Gap of a valence-bond solid of spins 3/2, 1 and 2

An infinite chain repeats the sites A, B, C, D, E, F, of spins 3/2, 1, 3/2, 2, 2, 2. H = Σhᵢ has P(5/2) on AB, P(5/2) on BC, P(5/2) + (1/2)P(7/2) on CD, P(3) + (1/2)P(4) on DE, P(3) + (1/2)P(4) on EF and P(5/2) + (1/2)P(7/2) on FA, where P(J) projects two neighbours on total spin J. Bound the bulk gap Δ.

All bounds are rounded outwards (lower ones down, upper ones up). The percentage width comes from the printed bounds, as does the percentage after “at least”, which is rounded down.

The ground state Ω has n = 1, 1, 2, 2, 2, 2 spin-½ singlets on AB, BC, CD, DE, EF, FA, which caps J at 3/2, 3/2, 3/2, 2, 2, 3/2, and is unique by the AKLT argument. With x = Sᵢ·Sᵢ₊₁:
AB, BC: J = 1/2, 3/2, 5/2 has x = −5/2, −1, 3/2, so h = (2x + 5)(x + 1)/20
CD, FA: J = 1/2, 3/2, 5/2, 7/2 has x = −9/2, −3, −1/2, 3, so h = −(2x + 9)(x + 3)(16x − 55)/1260
DE, EF: J = 0, 1, 2, 3, 4 has x = −6, −5, −3, 0, 4, so h = −(x + 6)(x + 5)(x + 3)(13x − 56)/5040

Upper bounds. The single mode ΣuᵢSᵢᶻΩ is orthogonal to Ω. Sᵢᶻ raises a bond's total spin J by at most 1, so the bond costs K|uᵢ − uᵢ₊₁|², with K the product of the top J's probability, the mean squared matrix element and the first penalty. Correlations are ⟨SᵢᶻSⱼᶻ⟩ = (Sᵢ+1)(Sⱼ+1)/3 times −n/(n+2) for each bond between.
bond | J: probability | squared element | K | −n/(n+2)
AB | 1/2: 4/9, 3/2: 5/9 | 3/2 → 5/2: 3/10 | 1/6 | −1/3
BC | 1/2: 4/9, 3/2: 5/9 | 3/2 → 5/2: 3/10 | 1/6 | −1/3
CD | 1/2: 1/2, 3/2: 1/2 | 3/2 → 5/2: 7/10 | 7/20 | −1/2
DE | 0: 1/5, 1: 9/20, 2: 7/20 | 2 → 3: 4/5 | 7/25 | −1/2
EF | 0: 1/5, 1: 9/20, 2: 7/20 | 2 → 3: 4/5 | 7/25 | −1/2
FA | 1/2: 1/2, 3/2: 1/2 | 3/2 → 5/2: 7/10 | 7/20 | −1/2
For uᵢ = (−1)ⁱ a cell has energy 478/75 and squared norm 4648/143, so Δ ≤ 0.197. Multiplying uᵢ by 1, 1, 1, 1, 2, 1 on A, B, C, D, E, F changes these to 688/75 and 628/13, so Δ ≤ 0.190. Optimizing a plane wave that alters Ω's matrix-product tensors on 1, 2, 3 sites (27, 107, 395 parameters, 0.5 s) gives Δ ≤ 0.190, 0.156, 0.152 at a phase per cell of 0. On 2 sites, waves with Sᶻ = 0, 1, 2 give 0.156, 0.156, 0.390.

On three sites the penalized spins of the two bonds overlap by 6j symbols. The lowest sectors of h₁ + h₂ with several states in which both bonds can be penalized:
sites | total spin | bond spins | overlaps | least nonzero level
ABC | 1 | 5/2 × 5/2 | [[1/10]] | 9/10
ABC | 2 | 5/2 × 5/2 | [[3/10]] | 7/10
ABC | 3 | 5/2 × 5/2 | [[3/5]] | 2/5
BCD | 3/2 | 5/2 × 5/2 | [[3/10]] | 7/10
BCD | 5/2 | 5/2 × 5/2,7/2 | [[6√14/35,1/√35]] | 350E³ − 875E² + 551E − 98 = 0, E = 0.3181
BCD | 7/2 | 5/2 × 5/2,7/2 | [[3√105/35,2√70/35]] | 70E² − 175E + 78 = 0, E = 0.5805
CDE | 3/2 | 5/2,7/2 × 3 | [[3√21/35], [√7/35]] | 350E³ − 875E² + 645E − 147 = 0, E = 0.4866
CDE | 5/2 | 5/2,7/2 × 3,4 | [[13√14/70,3√30/70], [3√42/70,√10/70]] | 49000E⁴ − 147000E³ + 132325E² − 44930E + 4704 = 0, E = 0.1900
CDE | 7/2 | 5/2,7/2 × 3,4 | [[2√105/35,4/7], [√70/14,√6/14]] | 1960E³ − 5880E² + 5013E − 1233 = 0, E = 0.4387
DEF | 2 | 3,4 × 3,4 | [[1/2,3√7/70], [3√7/70,1/70]] | (700E² − 695E + 168)(700E² − 1405E + 528) = 0, E = 0.4162
DEF | 3 | 3,4 × 3,4 | [[7/10,√21/14], [√21/14,1/14]] | (140E² − 107E + 12)(140E² − 313E + 120) = 0, E = 0.1365
DEF | 4 | 3,4 × 3,4 | [[1/2,√77/14], [√77/14,3/14]] | (28E − 25)(28E² − 59E + 20) = 0, E = (59 − √1241)/56
FAB has the same least levels as BCD.
EFA has the same least levels as CDE.
Over all sectors, listed or not, the nonzero levels are at least 2/5 on ABC; 0.3181 on BCD and FAB; 0.1899 on CDE and EFA; 0.1365 on DEF. As H² ≥ Σ(hᵢ + hᵢ₊₁)² − Σhᵢ², and h² is at most its largest weight times h, H² ≥ γH holds with γ, set by DE, equal to 0.1899 + 0.1365 − 1, which is not positive.

Lower bounds. Let εₘ be the least nonzero level of m consecutive terms with open ends. Terms more than 1 apart commute, so their products are ≥ 0, and ‖h‖ ≤ 1. Squaring the block and adding its translates, as Knabe did, then gives Δ ≥ (mεₘ − 1)/(m − 1), which no length below makes positive. Gosset and Mozgunov's weights j(m + 1 − j) on the terms give (35/32)(ε₅ − 1/7) at m = 5. More flexibly, a semidefinite program makes Σᵢⱼhᵢhⱼ/(m − |i − j|) − γΣhᵢ/m + Y⊗1 − 1⊗Y ≥ 0 on the block, where Y acts on the excited states of m − 1 terms, within each total spin. Over all translates Y cancels and only distant products are missing, so H² ≥ γH and Δ ≥ γ.
m | largest matrix | εₘ ≥ | its total spin and sites | Gosset–Mozgunov | unknowns in Y | γ | seconds
2 | 5 | 0.1365 | 3, DEF | none | 10 | fails (≈ −0.44) | 0.07
3 | 15 | 0.1449 | 3/2, CDEF | none | 125 | 0.0575 | 0.4
4 | 52 | 0.1525 | 2, CDEFA | none | 1524 | 0.139 | 2
5 | 147 | 0.1570 | 1, BCDEFA | 0.0154 | – | not run | 0.5

What mattered at m = 4. Each version of that inequality is limited by a worst block state (uncertified), whose products at distance 0, 1, … add up to about the best γ, in units of its energy. With Y = 0 it has 16, 34, 34, 16% of its energy on successive terms, whereas Y forces equal shares, on average over where the block starts.
version | % of its energy in the leading parts of h | products by distance | γ
Y = 0 | DE(3): 31, EF(3): 31, CD(5/2): 15, FA(5/2): 15, the rest: 8 | 0.961, −1.155, 0.137, 0.006 | none
no products beyond distance 1 | DE(3): 23.3, EF(3): 23.3, CD(5/2): 15.2, FA(5/2): 15.2, the rest: 23.0 | 0.959, −1.065 | none
full | DE(3): 26.7, EF(3): 26.7, CD(5/2): 14.8, FA(5/2): 14.8, the rest: 17.0 | 0.973, −0.960, 0.119, 0.008 | 0.139

So 0.139 ≤ Δ ≤ 0.152, a width of 8.6% of the upper bound. The bound from the best explicit u above is too high by at least 25%.